Electrons at fillings 2/9, 2/5 and 2/3 of the n = 3 Landau level, near a stronger dielectric

Spin-polarized electrons on the infinite plane are confined to the n = 3 Landau level, with ν particles per flux quantum. Lengths are in magnetic lengths ℓ, and energies in e²/ℓ. A half-space with 9 times the host's permittivity begins at distance 1, which gives each unit charge an image −0.8. The pair potential is v(r) = 1/r − 0.8/√(r² + 4), with transform v̂(k) = 2π(1 − 0.8 exp(−2k))/k. The level's form factor is F = 1 − (3/2)x + (3/8)x² − (1/48)x³, with x = k². We bound ε, the least interaction energy per particle less the uniform mean field, in this projected model.

Bounds are rounded outwards: lower ones and their terms down, and upper ones (the trial states' energies) up. Gaps and percentages come from the printed numbers.

The guiding centres Rⱼ have a structure factor s = ⟨|Σⱼ exp(ik·Rⱼ)|²⟩/N ≥ 0, averaged over angles and without the mean density's peak. Write x = k² and [f] = ∫s f exp(−x/2) dx. A particle has on average aₘ = 2ν − 2(−1)ᵐ + [Lₘ] ≥ 0 partners of relative angular momentum m, with Laguerre's Lₘ(x). The statistics make aₘ = 0 for even m. Pairs of holes can't be negative in number either, so aₘ ≥ 8 − 4/ν for odd m. With U = (1 − (3/2)x + (3/8)x² − (1/48)x³)² v̂/(4π), ε = ε₀ + [U]/2, where ε₀ = −½∫U exp(−x/2) dx = −0.24836, rounded down. Since s ≥ 0, any W ≤ U has [W] ≤ [U]. A certificate is a W whose moment the constraints bound from below. Interval arithmetic proves each inequality for all x > 0.

Those are the pair constraints. For three-fermion operators O, ⟨O†O + OO†⟩ ≥ 0 gives matrix conditions on the same unknowns. T2 is for a pair with odd m and a hole with angular momentum j about it, up to some m + j. Its diagonal is aₘ/4 + [ψ] ≥ 1, where ψ = 2(i!/(i + l)!) xˡ Lᵢ⁽ˡ⁾(x)² exp(−x/2), i = min(m, j) and l = |m − j|. T1 is for three particles, up to some total angular momentum, and starts with 3a₁ + a₃ ≥ 16 − 16/(3ν).

ν = 2/9.
W = 0.0647L₀ + 0.0301L₂ + 0.0068L₃ + 0.0314L₄ + 0.0156L₅ + 0.0471L₆ + 0.0094L₇ = 0.2051 − 0.6326x + 1.2988x²/2 − 1.5594x³/6 + 1.1449x⁴/24 − 0.4956x⁵/120 + 0.1129x⁶/720 − 0.0094x⁷/5040 ≤ U

x | 0.5 | 0.9 | 2 | 4.2 | 7 | 10 | 15
U | 0.0663 | 0.0018 | 0.1497 | 0.0126 | 0.5628 | 1.123 | 7.139
W | 0.0215 | 0.0012 | 0.0992 | 0.0124 | 0.4886 | 1.116 | 5.920

So [W] = 0.283 − 0.4102ν + 0.0068a₃ + 0.0156a₅ + 0.0094a₇, and ε ≥ −0.24836 + 0.09592 = −0.15244.

ν = 2/5. Use T2 for m = 5 and j = 4, with ψ = (2/5)x(5 − 10x + 5x² − (5/6)x³ + (1/24)x⁴)² exp(−x/2). The optimum with pair constraints alone violates it, with a₅/4 + [ψ] = 0.598.
W = 0.0449L₀ + 0.0277L₂ + 0.0214L₄ + 0.007175L₅ + 0.0404L₆ + 0.005L₇ + 0.0071ψ = 0.146575 − 0.454275x + 0.93885x²/2 − 1.14035x³/6 + 0.838275x⁴/24 − 0.354575x⁵/120 + 0.0754x⁶/720 − 0.005x⁷/5040 + 0.0071ψ ≤ U

x | 0.5 | 0.9 | 2 | 4.7 | 7 | 10.3 | 15
U | 0.0663 | 0.0018 | 0.1497 | 0.0011 | 0.5628 | 1.027 | 7.139
W | 0.0166 | 0.0011 | 0.0682 | 0.0009 | 0.5033 | 1.022 | 7.102

So [W] = 0.25155 − 0.29315ν + 0.0054a₅ + 0.005a₇ + 0.0071(a₅/4 + [ψ] − 1), and ε ≥ −0.24836 + 0.06714 = −0.18122.

ν = 2/3. Use T2 for m = 3 and j = 0, with ψ = (1/3)x³ exp(−x/2). The optimum with pair constraints alone violates it, with a₃/4 + [ψ] = 0.837.
W = 0.0485L₀ + 0.0289L₂ + 0.00045L₃ + 0.0236L₄ + 0.0079L₅ + 0.0421L₆ + 0.0067L₇ + 0.0018ψ = 0.15815 − 0.49255x + 1.02305x²/2 − 1.25035x³/6 + 0.9291x⁴/24 − 0.4012x⁵/120 + 0.089x⁶/720 − 0.0067x⁷/5040 + 0.0018ψ ≤ U

x | 0.5 | 0.8 | 2 | 4.9 | 7 | 10.9 | 15
U | 0.0663 | 0.0004 | 0.1497 | 0.0092 | 0.5628 | 0.7482 | 7.139
W | 0.0161 | −0.0002 | 0.0739 | 0.0091 | 0.5081 | 0.7459 | 6.392

So [W] ≥ 0.07623 + 0.0079(a₅ − 2) + 0.0067(a₇ − 2) + 0.0018(a₃/4 + [ψ] − 1), and ε ≥ −0.24836 + 0.03811 = −0.21025.

Upper bounds come from Hartree–Fock states. Uniform occupation gives νε₀, and each density wave adds its direct energy less its exchange.

State | ν = 2/9 | ν = 2/5 | ν = 2/3
uniform occupation | −0.0551 | −0.0993 | −0.1655
stripes | −0.1184 (period 6.9) | −0.1567 (period 7.2) | −0.1962 (period 7)
triangular Wigner crystal | −0.1039 | −0.1360 | −0.1834 (of holes)
triangular crystal of 2-particle bubbles | −0.1301 | −0.1394 | −0.1921 (of holes)
triangular crystal of 3-particle bubbles | −0.1185 | −0.1552 | −0.1987 (of holes)
triangular crystal of 4-particle bubbles | −0.0915 | −0.1577 | −0.1962 (of holes)
triangular crystal of 5-particle bubbles | – | −0.1512 | −0.1889 (of holes)

Optimized lower bounds follow, first from the pair constraints up to a given m, and last with one group of them left out.

Constraints | ν = 2/9 | ν = 2/5 | ν = 2/3 | Time
s ≥ 0 alone | −0.2484 | −0.2484 | −0.2484 | –
m ≤ 1 | −0.2484 | −0.2484 | −0.2484 | 0.06 s
m ≤ 3 | −0.2484 | −0.2484 | −0.2484 | 0.05 s
m ≤ 5 | −0.2484 | −0.2484 | −0.2484 | 0.06 s
m ≤ 7 | −0.1523 | −0.1822 | −0.2102 | 0.2 s
m ≤ 11 | −0.1440 | −0.1814 | −0.2093 | 0.1 s
m ≤ 15 | −0.1438 | −0.1813 | −0.2093 | 0.1 s
m ≤ 19 | −0.1438 | −0.1813 | −0.2093 | 0.1 s
pairs and T1 to 15 | −0.1438 | −0.1761 | −0.2093 | 0.3 s
pairs and T2 to 4 | −0.1438 | −0.1813 | −0.2089 | 0.2 s
pairs and T2 to 10 | −0.1431 | −0.1732 | −0.2063 | 0.5 s
pairs and T1 to 15 and T2 to 16 | −0.1424 | −0.1715 | −0.2056 | 1.7 s
m ≤ 19 without the statistics' zeros | −0.1440 | −0.1814 | −0.2094 | –
m ≤ 19 without aₘ ≥ 0 | −0.1671 | −0.1857 | −0.2093 | –
m ≤ 19 without hole pairs | – | – | −0.2135 | –

With gaps relative to the best trial state's gain over uniform occupation:
At ν = 2/9, −0.1424 ≤ ε ≤ −0.1301 (16%); T1 and T2 close 10% of the gap that pairs leave.
At ν = 2/5, −0.1715 ≤ ε ≤ −0.1577 (24%); T1 and T2 close 42% of the gap that pairs leave.
At ν = 2/3, −0.2056 ≤ ε ≤ −0.1987 (21%); T1 and T2 close 35% of the gap that pairs leave.

The first amplitudes at the relaxations' optima are uncertified, and 0 means under 0.0005.

m | 1 | 3 | 5 | 7
pseudopotential Vₘ | 0.128 | 0.113 | 0.106 | 0.0832
ν = 2/9: aₘ with pair constraints | 0.85 | 0 | 0 | 0
with T1 and T2 | 0.95 | 0 | 0 | 0
in the best trial state | 1.00 | 0.02 | 0.12 | 0.41
ν = 2/5: aₘ with pair constraints | 2.03 | 0.84 | 0 | 0
with T1 and T2 | 1.75 | 1.04 | 0.52 | 0.29
in the best trial state | 1.82 | 1.04 | 0.90 | 1.04
ν = 2/3: aₘ with pair constraints | 2.99 | 2.00 | 2.00 | 2.00
with T1 and T2 | 2.77 | 2.31 | 2.08 | 2.00
in the best trial state | 2.75 | 2.30 | 2.23 | 2.47